34 particles with the Coulomb repulsion 1/r in a periodic 2D cell

34 identical classical particles lie in a periodic cell of area 34, which is a rhombus with cos γ = 1/4. They and their images interact by v(r) = 1/r, in a uniform neutralizing background. Enclose e₀, the least value of the energy per particle e.

Bounds, including those on the frustration, are rounded outwards (lower ones down, upper ones up) after allowing for numerical error, which can move even a round value. Gaps come from the printed bounds.

The edges are 5.926, 5.926, and the wave exp(2πik·x) with indices (n₁ n₂) has k² = q/65.841, where q = 2n₁² + 2n₂² − n₁n₂. Take Ewald's split v = s + w with s = erfc(√π r)/r, and let a hat denote the Fourier transform. Then e = b + ½ Σ s(r) + ½ Σ m ŵ(k). The first sum is over a particle's partners and images, averaged over particles, and the second over k ≠ 0, with m = |Σ exp(2πik·x)|²/1156. The constant is b = [−ŝ(0) − w(0)]/2 = −2. Both sums are nonnegative, so e₀ ≥ −2.0001.

A Bravais lattice fits if its reciprocal basis has integer indices with determinant ±34. The best found are:
basis | q | first three r (partners) | ½ Σ s | ½ Σ m ŵ | e, at most
(1 6) (6 2) | 68, 68 | 1.016 (4), 1.245 (2), 1.607 (2) | 0.02285 | 0.02285 | −1.95430
(3 −4) (4 6) | 62, 80 | 0.97 (2), 1.102 (2), 1.182 (2) | 0.023241 | 0.023241 | −1.95351
(5 −1) (4 6) | 57, 80 | 0.93 (2), 1.102 (2), 1.275 (2) | 0.0275 | 0.0275 | −1.9450
(3 5) (5 −3) | 53, 83 | 0.897 (2), 1.123 (2), 1.35 (2) | 0.032302 | 0.032302 | −1.9353
The best of 304 numerical descents is lower by 0.00151. A particle's nearest partners average 0.24 at 0.94–0.95, 0.12 at 0.98, 4.35 at 0.99–1.10, 0.12 at 1.12, 0.12 at 1.13 and 0.12 at 1.16, and its verified energy gives e₀ ≤ −1.95581.

Following Delsarte and Yudin, move a function g(x) = Σ g_k cos(2πk·x)/34 from the first sum to the second. Both stay nonnegative if g lies below s summed over images and g_k ≥ −ŵ(k), and the bound rises by [g₀ − g(0)]/2. Linear programs find g, and Taylor bounds on boxes prove the inequality. Gaps are relative to the 0.0442 between b and the upper bound. Unused waves have g_k = 0, so their ½ Σ m ŵ is dropped, which is listed for the best trial on the same scale. The relaxed (dual) optimum can give an unused wave an impossible m ≤ −0.002, and the first with k² < 5.5 is named.
q up to | waves | lower bound | gap | dropped | violated | seconds
20 | 36 | −1.9965 | 92% | 50% | m(3 −1) = −0.57 | 0.2
38 | 66 | −1.9842 | 64% | 48% | m(3 −3) = −0.14 | 0.3
72 | 122 | −1.9777 | 50% | 9.4% | m(6 5) = −0.028 | 0.6
147 | 232 | −1.96052 | 11% | under 0.1% | m(6 −5) = −0.049 | 0.8
218 | 356 | −1.96006 | 9.6% | under 0.1% | m(11 3) = −0.15 | 1.3
327 | 536 | −1.96002 | 9.5% | under 0.1% | m(10 −6) = −0.0050 | 1.7
So −1.96002 ≤ e₀ ≤ −1.95581.

Some waves of the best certificate, with m averaged over those related by symmetry (uncertified; 0 means zero within the solvers' tolerance):
indices | number | q | k | ŵ | ŵ + g_k | m, relaxed | m, trial
(1 0) | 4 | 2 | 0.174 | 3.80 | 3.82 | 0 | 5×10⁻⁶
(1 1) | 2 | 3 | 0.213 | 2.78 | 2.80 | 0 | 1×10⁻⁶
(1 −1) | 2 | 5 | 0.276 | 1.78 | 1.79 | 0 | 3×10⁻⁸
(4 2) | 4 | 32 | 0.697 | 0.116 | 0.0907 | 0 | 0.0024
(5 3) | 4 | 53 | 0.897 | 0.0273 | 0.00916 | 0 | 0.0018
(5 −1) | 4 | 57 | 0.930 | 0.0212 | 0.0037 | 0 | 0.0030
(4 −3) | 4 | 62 | 0.970 | 0.0155 | 0.0012 | 0 | 0.058
(5 4) | 4 | 62 | 0.970 | 0.0155 | 0.0019 | 0 | 0.00030
(5 −2) | 4 | 68 | 1.016 | 0.0107 | 0 | 0.084 | 0.043
(6 1) | 4 | 68 | 1.016 | 0.0107 | 0 | 0.064 | 0.25
(6 2) | 4 | 68 | 1.016 | 0.0107 | 0.00021 | 0 | 0.011
(6 0) | 4 | 72 | 1.046 | 0.00838 | 0 | 0.14 | 0.041
(6 3) | 4 | 72 | 1.046 | 0.00838 | 0 | 0.11 | 0.48
(5 5) | 2 | 75 | 1.067 | 0.00700 | 0 | 0.67 | 1×10⁻⁶
(4 −4) | 2 | 80 | 1.102 | 0.00520 | 0 | 0.088 | 0.14
(6 −1) | 4 | 80 | 1.102 | 0.00520 | 0 | 0.62 | 0.0055
(6 4) | 4 | 80 | 1.102 | 0.00520 | 0 | 0.083 | 0.0061
(5 −3) | 4 | 83 | 1.123 | 0.00435 | 0 | 0.034 | 0.27
(6 −2) | 4 | 92 | 1.182 | 0.00258 | 0.00084 | 0 | 0.0020
(6 5) | 4 | 92 | 1.182 | 0.00258 | 0.00033 | 0 | 3×10⁻⁶
(7 2) | 4 | 92 | 1.182 | 0.00258 | 0.00034 | 0 | 0.082
Over all waves, and from unrounded values, the trial's ½ Σ (ŵ + g_k) m is 45% of the gap, with 11% from (4 2), and its pairs' s − g is the rest.

The infinite triangular crystal has e = −1.960516. This cell provably frustrates it, by between 0.00049 and 0.0048 per particle.